A one-dimensional mixture of two Bose gases and two Fermi gases with contact repulsion

Spinless particles fill an infinite line, with ħ = 1, total density 1 and pair potentials λc δ(x − x′). We bound the ground-state energy per particle, E, at λ = 0.02, 0.2, 0.5 and 10.

Species | Density | Mass | c with A | c with B | c with C | c with D
A (boson) | 0.1 | 1 | 4 | 4 | 0 | 1
B (boson) | 0.2 | 1.25 | 4 | 6 | 1 | 2
C (fermion) | 0.6 | 1 | 0 | 1 | – | 1
D (fermion) | 0.1 | 1.25 | 1 | 2 | 1 | –

Bounds on E and e(γ) are rounded outwards (lower ones down, upper ones up). Gaps come from the printed numbers.

A Lieb–Liniger gas of density n, inverse mass μ and coupling g has the energy density μn³e(γ)/2, with γ = g/(μn). Here e rises from γ at weak coupling to π²/3, and is enclosed from its integral equation, at the unrounded γ. The lowest state of any symmetry is bosonic, so this is a lower bound for any set of species that share μ and g. Split H into such pieces, where the μ's of those that hold a species add to at most its 1/mass, and the g's of those that hold a pair to at most its λc. The pieces' energies add to a lower bound. Like fermions never meet, so their coupling counts as ∞.

λ | Piece | n | μ | g | γ | e(γ) ≥ | Energy
0.02 | ABD | 0.4 | 0.091 | 0.02 | 0.549 | 0.3959350 | 0.00115296
0.02 | BCD | 0.9 | 0.0042 | 0.02 | 5.29 | 1.815546 | 0.00277942
0.02 | AB | 0.3 | 0.59 | 0.06 | 0.339 | 0.2626144 | 0.00209172
0.02 | B | 0.2 | 0.1148 | 0.02 | 0.871 | 0.5743667 | 0.00026375
0.02 | C | 0.6 | 0.9958 | ∞ | ∞ | 3.289868 | 0.35381346
0.02 | D | 0.1 | 0.7048 | ∞ | ∞ | 3.289868 | 0.00115935
So E ≥ 0.36126.
0.2 | ABD | 0.4 | 0.23 | 0.2 | 2.17 | 1.1091 | 0.00816
0.2 | BCD | 0.9 | 0.042 | 0.2 | 5.29 | 1.8155 | 0.02779
0.2 | AB | 0.3 | 0.5 | 0.6 | 4.00 | 1.5844 | 0.01069
0.2 | B | 0.2 | 0.028 | 0.2 | 35.7 | 2.9513 | 0.00033
0.2 | C | 0.6 | 0.958 | ∞ | ∞ | 3.2898 | 0.34038
0.2 | D | 0.1 | 0.528 | ∞ | ∞ | 3.2898 | 0.00087
So E ≥ 0.3882.
0.5 | ABD | 0.4 | 0.29 | 0.5 | 4.31 | 1.646 | 0.0153
0.5 | BCD | 0.9 | 0.098 | 0.5 | 5.67 | 1.872 | 0.0669
0.5 | AB | 0.3 | 0.408 | 1.47 | 12.0 | 2.435 | 0.0134
0.5 | A | 0.1 | 0.302 | 0.03 | 0.993 | 0.6358 | 0.0001
0.5 | B | 0.2 | 0.004 | 0.53 | 663 | 3.270 | 0.0001
0.5 | C | 0.6 | 0.902 | ∞ | ∞ | 3.289 | 0.3204
0.5 | D | 0.1 | 0.412 | ∞ | ∞ | 3.289 | 0.0007
So E ≥ 0.416. Unused coupling: AB 0.03.
10 | BCD | 0.9 | 0.8 | 10 | 13.9 | 2.526 | 0.7366
10 | A | 0.1 | 1 | 40 | 400 | 3.257 | 0.0016
10 | C | 0.6 | 0.2 | ∞ | ∞ | 3.289 | 0.0710
So E ≥ 0.809. Unused coupling: AB 40, AD 10, BB 50, BD 10.

From above, a group of species shares one Lieb–Liniger wavefunction, with μ averaged over its particles and g over its pairs. Groups that overlap are independent, and add the mean field λc n n′ for each two of their species. Separate domains divide the line; n is then the density inside one, and its energy is weighted by its share.

λ | Group | Domain (share) | n | μ | g | γ | e(γ) ≤ | Energy
0.02 | AB | 1 (1) | 0.3 | 13/15 | 22/225 | 0.376 | 0.28729 | 0.003361
0.02 | C | 1 (1) | 0.6 | 1 | ∞ | ∞ | 3.2899 | 0.355309
0.02 | D | 1 (1) | 0.1 | 0.8 | ∞ | ∞ | 3.2899 | 0.001316
Mean field adds 0.004600, so E ≤ 0.36459.
0.2 | AB | 1 (1) | 0.3 | 13/15 | 44/45 | 3.76 | 1.535 | 0.01796
0.2 | C | 1 (1) | 0.6 | 1 | ∞ | ∞ | 3.290 | 0.35532
0.2 | D | 1 (1) | 0.1 | 0.8 | ∞ | ∞ | 3.290 | 0.00132
Mean field adds 0.04600, so E ≤ 0.4206.
0.5 | AB | 1 (1) | 0.3 | 13/15 | 22/9 | 9.40 | 2.267 | 0.0265
0.5 | C | 1 (1) | 0.6 | 1 | ∞ | ∞ | 3.290 | 0.3553
0.5 | D | 1 (1) | 0.1 | 0.8 | ∞ | ∞ | 3.290 | 0.0013
Mean field adds 0.1150, so E ≤ 0.499.
10 | A | 1 (0.68) | 5/34 | 1 | 40 | 272 | 3.243 | 0.0035
10 | C | 1 (0.68) | 15/17 | 1 | ∞ | ∞ | 3.290 | 0.7684
10 | B | 2 (0.21) | 20/21 | 0.8 | 60 | 78.8 | 3.130 | 0.2271
10 | D | 3 (0.11) | 10/11 | 0.8 | ∞ | ∞ | 3.290 | 0.1088
So E ≤ 1.108.

Method | λ = 0.02 | λ = 0.2 | λ = 0.5 | λ = 10
E ≥, pieces of one species (0.03 s per λ) | 0.35852 | 0.3644 | 0.366 | 0.368
E ≥, pieces of up to two species (0.07 s) | 0.36061 | 0.3822 | 0.401 | 0.646
E ≥, pieces of up to three species (0.1 s) | 0.36126 | 0.3882 | 0.416 | 0.809
E ≥, pieces of up to four species (0.1 s) | 0.36126 | 0.3882 | 0.416 | 0.809
E ≤, all independent | 0.36473 | 0.4265 | 0.522 | 3.469
E ≤, one group | 1.54624 | 1.5463 | 1.547 | 1.547
E ≤, all apart | 0.69407 | 0.9813 | 1.161 | 1.512
E ≤, best grouping | 0.36459 | 0.4206 | 0.499 | 1.108
best gap/upper bound | 0.91% | 7.7% | 17% | 27%